Building the Kantorovich potential of five electrons on 10 sites of a triangular lattice

A finite lattice model has five electrons, at most one per site. Along two unit vectors at 60°, the sites are A (2,0), B (3,0), C (4,0), D (2,1), E (3,1), F (4,1), G (0,2), H (1,2), J (2,2), K (3,2):

    A B C
     D E F
  G H J K

The Coulomb pair energy 100/r is rounded to w = 100, 58, 50, 38, 33, 29, 28 at squared distances r² = 1, 3, 4, 7, 9, 12, 13. The mean occupations are ρ = A 0.5, B 0.8, C 0.35, D 0.5, E 0.4, F 0.3, G 0.3, H 0.65, J 0.4, K 0.8. A plan is a mixture of configurations (lists of occupied sites) with these means, and V is the least mean repulsion of any plan. No quantum state with these occupations has less.

The pair energies are
    B   C   D   E   F  G   H   J   K
A 100  50 100  58  38 50  58  50  38
B     100 100 100  58 38  50  58  50
C          58 100 100 29  38  50  58
D             100  50 58 100 100  58
E                 100 38  58 100 100
F                     28  38  58 100
G                        100  50  33
H                            100  50
J                                100

Given any potential u on the sites, call a configuration's repulsion minus its sum of u its net energy. If c is the lowest of the 252 net energies, averaging gives V ≥ c + Σ u_i ρ_i. Start from the potential of ρ less the one unit of charge nearest the site (its own first), rounded: u = A 235, B 280, C 239, D 324, E 333, F 232, G 162, H 242, J 296, K 241. The lowest is BDFGJ, with c = 598 − 280 − 324 − 232 − 162 − 296 = −696, so V ≥ −696 + 1307.05 = 611.05.

If every lowest configuration has at most k electrons in a set S, but ρ(S) > k, raising u on S by δ gains δ(ρ(S) − k), until a fuller configuration ties. Each step scans many sets for an S with a large gain. It lists the configurations that are lowest, then one that ties with them soonest and its present net energy.
1. S = BK has ρ = 1.6 but gets 1 from BDFGJ. ABEHK has 2 there, at 662 − 235 − 280 − 333 − 242 − 241 = −669, so δ = 27. Now u = (235, 307, 239, 324, 333, 232, 162, 242, 296, 268), c = −723, V ≥ 627.25.
2. S = ACFGHJK has ρ = 3.3 but gets 3 from ABEHK, BDFGJ. ACEHK has 4 there, at 608 − 235 − 239 − 333 − 242 − 268 = −709, so δ = 14. Now u = (249, 307, 253, 324, 333, 246, 176, 256, 310, 282), c = −765, V ≥ 631.45.
3. S = DHJK has ρ = 2.35 but gets 2 from ABEHK, ACEHK, BDFGJ. BDFHK has 3 there, at 654 − 307 − 324 − 246 − 256 − 282 = −761, so δ = 4. Now u = (249, 307, 253, 328, 333, 246, 176, 260, 314, 286), c = −773, V ≥ 632.85.
4. S = JK has ρ = 1.2 but gets 1 from ABEHK, ACEHK, BDFGJ, BDFHK. ACGJK has 2 there, at 508 − 249 − 253 − 176 − 314 − 286 = −770, so δ = 3. Now u = (249, 307, 253, 328, 333, 246, 176, 260, 317, 289), c = −776, V ≥ 633.45.
5. S = DEJK has ρ = 2.1 but gets 2 from ABEHK, ACEHK, ACGJK, ACHJK, BCGJK, BDFGJ, BDFHK. ACDJK has 3 there, at 662 − 249 − 253 − 328 − 317 − 289 = −774, so δ = 2. Now u = (249, 307, 253, 330, 335, 246, 176, 260, 319, 291), c = −780, V ≥ 633.65.
6. S = ABCDGH has ρ = 3.1 but gets 3 from ABEHK, ACDJK, ACEHK, ACGJK, ACHJK, BCGJK, BDFGJ, BDFHK. BCDHK has 4 there, at 662 − 307 − 253 − 330 − 260 − 291 = −779, so δ = 1. Now u = (250, 308, 254, 331, 335, 246, 177, 261, 319, 291), c = −783, V ≥ 633.75.
7. S = DEGHJK has ρ = 3.05 but gets 3 from ABEHK, ACDJK, ACEHK, ACGJK, ACHJK, BCDHK, BCGJK, BDFGJ, BDFHK. BDGJK has 4 there, at 645 − 308 − 331 − 177 − 319 − 291 = −781, so δ = 2. Now u = (250, 308, 254, 333, 337, 246, 179, 263, 321, 293), c = −789, V ≥ 633.85.

The lowest configurations can now be mixed into ρ, and such a plan attains the bound:
probability | configuration | repulsion | sum of u
0.3 | ABEHK | 100 + 58 + 58 + 38 + 100 + 50 + 50 + 58 + 100 + 50 = 662 | 1451
0.2 | BDFGJ | 100 + 58 + 38 + 58 + 50 + 58 + 100 + 28 + 58 + 50 = 598 | 1387
0.1 | ACEHK | 50 + 58 + 58 + 38 + 100 + 38 + 58 + 58 + 100 + 50 = 608 | 1397
0.1 | BCDHK | 100 + 100 + 50 + 50 + 58 + 38 + 58 + 100 + 58 + 50 = 662 | 1451
0.1 | BDFHK | 100 + 58 + 50 + 50 + 50 + 100 + 58 + 38 + 100 + 50 = 654 | 1443
0.05 | ACDJK | 50 + 100 + 50 + 38 + 58 + 50 + 58 + 100 + 58 + 100 = 662 | 1451
0.05 | ACHJK | 50 + 58 + 50 + 38 + 38 + 50 + 58 + 100 + 50 + 100 = 592 | 1381
0.05 | BCGJK | 100 + 38 + 58 + 50 + 29 + 50 + 58 + 50 + 33 + 100 = 566 | 1355
0.05 | BDGJK | 100 + 38 + 58 + 50 + 58 + 100 + 58 + 50 + 33 + 100 = 645 | 1434
Hence V = 0.3·662 + 0.2·598 + 0.1·608 + 0.1·662 + 0.1·654 + 0.05·662 + 0.05·592 + 0.05·566 + 0.05·645 = 633.85, which is 127.78 below the mean field, Σ_{i<j} w_ij ρ_i ρ_j = 761.63. Relative to that 127.78, the gap was 18% initially, 1.9% after step 2, 0.31% after step 4 and 0.078% after step 6.

Since c doesn't depend on ρ, the same u is a tangent bound for every other density:
charge moved | tangent bound | exact | an optimal plan
0.1 from A to D | 633.85 + 0.1·83 = 642.15 | 643.4 | 0.2 ABEHK + 0.2 BDFGJ + 0.15 ACEHK + 0.1 BCDHK + 0.1 BDFHK + 0.1 BDGJK + 0.05 ACDJK + 0.05 BCHJK + 0.05 BDEHK
0.2 from D to H | 633.85 − 0.2·70 = 619.85 | 624.65 | 0.2 ABEHK + 0.15 ACHJK + 0.15 BEGHK + 0.1 ABFHJ + 0.1 BCDHK + 0.1 BDFGJ + 0.1 BDFHK + 0.05 ACEHK + 0.05 BCGJK
0.3 from G to H | 633.85 + 0.3·84 = 659.05 | 666.1 | 0.2 BDEHK + 0.15 ABEHK + 0.15 ABFHJ + 0.15 BDFHK + 0.1 ACHJK + 0.1 BCDHK + 0.05 ACDJK + 0.05 ACEHJ + 0.05 BCHJK
0.4 from K to A | 633.85 − 0.4·43 = 616.65 | 645.7 | 0.2 ABEGJ + 0.2 ACDHK + 0.15 ABDFH + 0.15 ABEHK + 0.1 BCDGJ + 0.05 ABCHK + 0.05 ABDFJ + 0.05 ABEFH + 0.05 ABFHJ